Testing eight moments of three qubits

X, Y, Z are Pauli matrices. Does any state have these means?
  (a) ⟨X₁⟩ = 0.8, ⟨Z₁⟩ = −0.1, ⟨Z₃⟩ = 0.2, ⟨X₁Z₃⟩ = 0.8, ⟨X₂Z₃⟩ = 0.3, ⟨Z₁X₂⟩ = −0.1, ⟨Z₁Z₃⟩ = 0.5, ⟨Z₁X₂Z₃⟩ = 0.5
  (b) ⟨X₁⟩ = −0.2, ⟨Z₁⟩ = −0.4, ⟨Z₃⟩ = −0.4, ⟨X₁Z₃⟩ = 0.4, ⟨X₂Z₃⟩ = 0.8, ⟨Z₁X₂⟩ = 0.8, ⟨Z₁Z₃⟩ = 0.8, ⟨Z₁X₂Z₃⟩ = −0.4
  (c) ⟨X₁⟩ = −0.2, ⟨Z₁⟩ = 0.2, ⟨Z₃⟩ = −0.2, ⟨X₁Z₃⟩ = −0.4, ⟨X₂Z₃⟩ = −0.3, ⟨Z₁X₂⟩ = −0.5, ⟨Z₁Z₃⟩ = −0.7, ⟨Z₁X₂Z₃⟩ = 0.6
  (d) ⟨X₁⟩ = 0.3, ⟨Z₁⟩ = −0.5, ⟨Z₃⟩ = 0.4, ⟨X₁Z₃⟩ = 0.5, ⟨X₂Z₃⟩ = −0.1, ⟨Z₁X₂⟩ = 0.3, ⟨Z₁Z₃⟩ = 0.1, ⟨Z₁X₂Z₃⟩ = −0.5

(a) For A = x₁ + x₂·X₁ + x₃·Z₁X₂ + x₄·Z₃ + x₅·Z₁Z₃ with real x, every state has ⟨A†A⟩ = xᵀMx ≥ 0. Here Mᵢⱼ is the real part of ⟨Oᵢ†Oⱼ⟩, for the operators O in A:
  M₁₁ = 1; M₁₂ = ⟨X₁⟩; M₁₃ = ⟨Z₁X₂⟩; M₁₄ = ⟨Z₃⟩; M₁₅ = ⟨Z₁Z₃⟩
  M₂₂ = 1; M₂₃ = 0; M₂₄ = ⟨X₁Z₃⟩; M₂₅ = 0
  M₃₃ = 1; M₃₄ = ⟨Z₁X₂Z₃⟩; M₃₅ = ⟨X₂Z₃⟩
  M₄₄ = 1; M₄₅ = ⟨Z₁⟩
  M₅₅ = 1
With the given numbers, M = [[1, 0.8, −0.1, 0.2, 0.5], [0.8, 1, 0, 0.8, 0], [−0.1, 0, 1, 0.5, 0.3], [0.2, 0.8, 0.5, 1, −0.1], [0.5, 0, 0.3, −0.1, 1]]. No principal 2 × 2 minor is negative. Completing squares,
  10xᵀMx = (2/5)(4x₁ + 5x₂ + 4x₄)² + (1/10)(−x₁ + 10x₃ + 5x₄ + 3x₅)² + (1/110)(−39x₁ + 11x₄ − 25x₅)² + (4/2585)(−49x₁ + 47x₅)² − (660/47)x₁².

The squared forms are independent, so a negative coefficient makes xᵀMx negative for some x, and no state has these means. For example, A = 2 − 3X₁ − Z₁X₂ + 2Z₃ − Z₁Z₃ demands 19 − 12⟨X₁⟩ − 4⟨Z₁X₂⟩ + 8⟨Z₃⟩ − 4⟨Z₁Z₃⟩ − 12⟨X₁Z₃⟩ − 4⟨Z₁X₂Z₃⟩ + 2⟨X₂Z₃⟩ − 4⟨Z₁⟩ ≥ 0, but 19 − 12·0.8 − 4·(−0.1) + 8·0.2 − 4·0.5 − 12·0.8 − 4·0.5 + 2·0.3 − 4·(−0.1) = −1.2.

(b) With the given numbers, M = [[1, −0.2, 0.8, −0.4, 0.8], [−0.2, 1, 0, 0.4, 0], [0.8, 0, 1, −0.4, 0.8], [−0.4, 0.4, −0.4, 1, −0.4], [0.8, 0, 0.8, −0.4, 1]]. Completing squares,
  5xᵀMx = (1/5)(−x₁ + 5x₂ + 2x₄)² + (1/5)(4x₁ + 5x₃ − 2x₄ + 4x₅)² + (2/5)(2x₁ + x₅)² + (1/35)(−2x₄ + 7x₅)² + (23/7)x₄².

No square has a negative coefficient, which proves nothing by itself. But the means are those of 2|↑↑↑⟩ − |↑↑↓⟩ + |↑↓↑⟩ + 3|↓↑↓⟩ + |↓↓↑⟩ − 2|↓↓↓⟩ (with Z = 1 on ↑), of squared norm 20.

(c) With the given numbers, M = [[1, −0.2, −0.5, −0.2, −0.7], [−0.2, 1, 0, −0.4, 0], [−0.5, 0, 1, 0.6, −0.3], [−0.2, −0.4, 0.6, 1, 0.2], [−0.7, 0, −0.3, 0.2, 1]]. Completing squares,
  10xᵀMx = (2/5)(−x₁ + 5x₂ − 2x₄)² + (1/10)(−5x₁ + 10x₃ + 6x₄ − 3x₅)² + (1/120)(x₁ + 24x₄ + 19x₅)² + (1/87720)(−1039x₁ + 731x₅)² − (3812/731)x₁².

No state has these means: A = 1 + Z₁X₂ − Z₃ + Z₁Z₃ demands 4 + 2⟨Z₁X₂⟩ − 2⟨Z₃⟩ + 2⟨Z₁Z₃⟩ − 2⟨Z₁X₂Z₃⟩ + 2⟨X₂Z₃⟩ − 2⟨Z₁⟩ ≥ 0, but 4 + 2·(−0.5) − 2·(−0.2) + 2·(−0.7) − 2·0.6 + 2·(−0.3) − 2·0.2 = −0.2.

(d) With the given numbers, M = [[1, 0.3, 0.3, 0.4, 0.1], [0.3, 1, 0, 0.5, 0], [0.3, 0, 1, −0.5, −0.1], [0.4, 0.5, −0.5, 1, −0.5], [0.1, 0, −0.1, −0.5, 1]]. Completing squares,
  10xᵀMx = (1/10)(3x₁ + 10x₂ + 5x₄)² + (5/6)(x₁ − 2x₃ + 3x₄ − 2x₅)² + (1/60)(14x₁ + 20x₃ − 13x₅)² + (1/500)(50x₁ + 57x₅)² − (331/125)x₅².

No state has these means: A = 2 + X₁ − 2Z₁X₂ − 3Z₃ − 2Z₁Z₃ demands 22 + 4⟨X₁⟩ − 8⟨Z₁X₂⟩ − 12⟨Z₃⟩ − 8⟨Z₁Z₃⟩ − 6⟨X₁Z₃⟩ + 12⟨Z₁X₂Z₃⟩ + 8⟨X₂Z₃⟩ + 12⟨Z₁⟩ ≥ 0, but 22 + 4·0.3 − 8·0.3 − 12·0.4 − 8·0.1 − 6·0.5 + 12·(−0.5) + 8·(−0.1) + 12·(−0.5) = −0.6.